Casimir inequalities for the spin-(½, 1) Heisenberg two-leg ladder

Each cell n ∈ ℤ has spins aₙ and bₙ of lengths ½ and 1 (ħ = 1), and

H = Σₙ [2 (aₙ·aₙ₊₁ + bₙ·bₙ₊₁) + 3 aₙ·bₙ].

Bound the ground-state energy per cell, e, in exact rationals by adding angular momenta.

Bounds and percentage ranges are rounded outwards (lower ends down, upper ends up), but a fraction's decimal after ≈ is rounded to the nearest. The gap and percentages come from the printed bounds.

Averaged over n, let x = ⟨aₙ·aₙ₊₁⟩, y = ⟨bₙ·bₙ₊₁⟩ and z = ⟨aₙ·bₙ⟩, so that e = 2x + 2y + 3z. A block here is two groups of spins, with one coupling inside each and one between them. The pairs in a group of total length A add up to [A(A + 1) − Σs(s + 1)]/2, and groups of lengths A ≥ B have a scalar product in [−B(A + 1), AB]. A block's lowest level is a linear inequality on the means, and a linear program combines these.

Single bonds give x ≥ −3/4, y ≥ −2 and z ≥ −1, so e ≥ −3/2 − 4 − 3 = −17/2 = −8.5.

Blocks of three spins:
- a₁·(b₁ + a₂) ≥ −½×(3/2 + 1), so x + z ≥ −5/4 (the last optimum had −7/4).
- b₂·(b₁ + b₃) ≥ −1×(2 + 1), so y ≥ −3/2 (was −2).
Then e = 2(x + z) + 2y + z ≥ −5/2 − 3 − 1 = −13/2 = −6.5. An optimal point is x = −1/4, y = −3/2, z = −1.

Blocks of four spins:
- b₂·(b₁ + a₂ + b₃) ≥ −1×(5/2 + 1), so 2y + z ≥ −7/2 (was −4).
Then e = 2(x + z) + (2y + z) ≥ −5/2 − 7/2 = −6. An optimal point is x = −1/4, y = −5/4, z = −1. Such blocks of five or six gain nothing in x, y and z alone.

All two-group blocks of up to six among seven consecutive spins (ordered a₁, b₁, a₂, …), with 10 unknowns, stay at −6.

From above, take products of blocks in which two groups at full length are coupled to their least total spin. The projection theorem gives the moments, and a bond between blocks has their product. Periods of 1, 2, 3 and 4 cells were searched.
- Single spins, repeated every two cells: point a₁, b₂ up and b₁, a₂ down. Then x = −1/4, y = −1 and z = −1/2, so e ≤ −4.
- Pairs: nothing lower was found.
- Up to five spins, repeated every two cells: couple a₁ + b₂ (spin 3/2) with b₁ + a₂ (spin 3/2) to a singlet, so that, for example, ⟨a₁·a₂⟩ = −5/12, ⟨b₁·b₂⟩ = −5/3 and ⟨a₁·b₁⟩ = −5/6. Then x = (−5/12 + 0)/2 = −5/24, y = (−5/3 + 0)/2 = −5/6 and z = −5/6, so e ≤ −55/12 ≈ −4.5833.

Numerically, weighted clusters of 10 spins certify e ≥ −5.518 (1 s for the best cluster tried), and a matrix-product state of bond dimension 32 certifies e ≤ −5.413 (0.9 s). The gap between the rational bounds −6 and −55/12 is 1.417, about 26% of |e| ≈ 5.413. By the numerical bounds, the rational lower bound's own error is 34 to 42% of that gap.

The matrix-product state has x = −0.286, y = −1.195 and z = −0.817 (uncertified). Its excess over −6 is the sum of each inequality's slack times its multiplier:

inequality | slack | multiplier | product
x + z ≥ −5/4 | 0.147 | 2 | 0.294
2y + z ≥ −7/2 | 0.293 | 1 | 0.293

These products, from the rounded means, add up to 0.587.

With coupling J on the z bonds, e = 2x + 2y + Jz. Other blocks then matter too:
- a₂·(a₁ + a₃) ≥ −½×(1 + 1), so x ≥ −1/2.
- a₂·(a₁ + b₂ + a₃) ≥ −½×(2 + 1), so 2x + z ≥ −3/2.

J | optimal x, y, z | e ≥
0 to 2 | −1/2, −3/2, −1/2 | −4 − (1/2)J
2 to 8 | −1/4, −5/4, −1 | −3 − J